Temple's bound for H₈⁷⁺ as a square antiprism

Nuclei 1–4 (charge 1) are at height z = 1.6, 2.8 from the z axis, at azimuths 0°, 90°, 180° and 270°; nuclei 5–8 (charge 1) are at height z = −1.6, 2.8 from the z axis, at azimuths 45°, 135°, 225° and 315°. They are held fixed. An electron in ℝ³, at distances r₁, …, r₈ from them, has H = −½Δ − 1/r₁ − … − 1/r₈ in atomic units. We enclose its ground energy E from a trial function's mean ⟨H⟩ and variance σ².

Bounds are rounded outwards (lower ones down, upper ones up), and gaps come from the printed numbers. Each basis's ⟨H⟩ and Eckart's numerator are rounded up, and ρ and Eckart's denominator down.

The point group D₄d makes all 8 sites equivalent. The distances, which the sums use unrounded, are
site | to 1 | to 2 | to 3 | to 4 | to 5 | to 6 | to 7 | to 8 | others' charge/distance, summed | ⟨H⟩ in its 1s orbital
1 | 0 | 3.96 | 5.6 | 3.96 | 3.85 | 6.08 | 6.08 | 3.85 | 1.53 | −2.03

The ground state has no node, so the group leaves it unchanged, and all trial functions below are invariant too. If ρ is at most the next level of that symmetry, then ⟨(H−E)(H−ρ)⟩ ≥ 0, so E ≥ ⟨H⟩ − σ²/(ρ − ⟨H⟩) once ⟨H⟩ < ρ. Birman–Schwinger with N Sturmian shells on each of the 8 sites and a bounded tail certifies these floors under the first three such levels:
N | lowest | second | third | time
2 | −5.56 | −4.04 | −4.02 | 10 ms
4 | −2.91 | −2.23 | −1.94 | 10 ms
6 | −2.38 | −1.88 | −1.61 | 20 ms
8 | −2.33 | −1.78 | −1.58 | 30 ms
12 | −2.31 | −1.75 | −1.58 | 0.2 s
19 | −2.304 | −1.738 | −1.576 | 3.6 s
So take ρ = −1.74.

As a first trial function u, add up
10e^(−0.25rᵢ²) + 9e^(−1.5rᵢ²) for i = 1–8.
With T = −½Δ and V = T − H, normalized u has ⟨T⟩ = 0.277, ⟨V⟩ = 2.472, ‖Tu‖² = 0.398, 2⟨Tu,Vu⟩ = 2.040 and ⟨V²⟩ = 6.716. So ⟨H⟩ is in [−2.195, −2.194] and σ² = ‖Hu‖² − ⟨H⟩² ≈ 0.398 − 2.040 + 6.716 − 4.818, from unrounded integrals, is at most 0.256, which gives E ≥ −2.195 − 0.256/0.454 ≥ −2.76.

Now give each site Gaussians with exponents 0.012×2.5ʲ, j = 0–31 for s, 1–10 for p, 1–6 for d and 2–4 for f, and keep their combinations of that symmetry; the interval integrals take 7.4 s. Temple uses the Ritz vector, and Lehmann's bound is Temple's maximized over the basis, which grows in j or in angular momentum, whichever gives the smaller σ². The split is the percentage of σ² within 0.15 of a site, from 0.15 to 1.5, and beyond 1.5 (uncertified).
basis | size | ⟨H⟩ | σ² ≤ | split | Temple | Lehmann | its gap/(−E)
s, j≤3 | 4 | −2.154 | 0.234 | 24/44/32 | −2.72 | −2.68 | 23%
sp, j≤3 | 10 | −2.246 | 0.137 | 30/50/20 | −2.52 | −2.47 | 9.7%
spd, j≤3 | 19 | −2.2639 | 0.118 | 35/53/12 | −2.490 | −2.344 | 3.5%
spd, j≤6 | 37 | −2.3006 | 0.113 | 84/15/1 | −2.503 | −2.325 | 1.1%
spd, j≤10 | 49 | −2.3023 | 0.0255 | 97/1/2 | −2.348 | −2.319 | 0.73%
spd, j≤15 | 54 | −2.30232 | 0.00326 | 82/2/16 | −2.3082 | −2.3077 | 0.23%
spd, j≤20 | 59 | −2.30232 | 0.000864 | 32/6/62 | −2.3039 | −2.3035 | 0.051%
spdf, j≤20 | 71 | −2.302593 | 0.000292 | 92/2/6 | −2.30312 | −2.30308 | 0.021%
spdf, j≤25 | 76 | −2.3025930 | 5.22×10⁻⁵ | 55/9/36 | −2.302686 | −2.302677 | 0.0036%
spdf, j≤31 | 82 | −2.3025930 | 2.67×10⁻⁵ | 12/18/70 | −2.302641 | −2.302631 | 0.0017%
In the last row Temple's bound is 2.67×10⁻⁵/0.563 ≈ 4.7×10⁻⁵ under ⟨H⟩, and beats the Sturmian floor −2.304.

Raising the top exponent from 114 to 11176 divides σ² by 7.8 and lifts Temple's bound by 0.040, while the unrounded ⟨H⟩ moves by 8×10⁻⁶. In the row spd, j≤6, Lehmann's vector cuts Temple's error, measured from −2.3025930, 8.9-fold although only 58% of it is the wanted state; 41% is the last row's second Ritz state, at −1.74.

Leaving out some of the 82 functions moves the two unrounded bounds as follows:
left out | ⟨H⟩ rises by | Lehmann falls by
j>10 | 8.2×10⁻⁶ | 0.0051
exponents up to 0.03 | 8.9×10⁻⁷ | 1.8×10⁻⁶
p | 0.0031 | 0.0099
d | 0.0073 | 0.0015
f | 0.00026 | 0.00025

The second level's floor from N = 2, −4.04, is under E itself and can't serve as ρ. With ρ = −2.23 from N = 4, Temple's last gap would be 0.00037 in place of 4.7×10⁻⁵. Ignoring symmetry, ρ couldn't exceed the first excited level, about −2.136 (uncertified), which would widen the gap at least 3.3-fold. Lehmann's method with two levels under ρ = −1.58 gives E ≥ −2.302623. Its floor for the second level of this symmetry is no better than the Sturmian one, which, with the second Ritz value, puts that level in [−1.7380, −1.7358], which is [0.5645, 0.5669] above E. By Eckart's inequality, at most (⟨H⟩ − E)/(ρ − E) ≤ 3.0×10⁻⁵/0.562 ≤ 5.4×10⁻⁵ of the last Ritz vector's squared norm lies outside the true state. Altogether −2.302623 ≤ E ≤ −2.302593.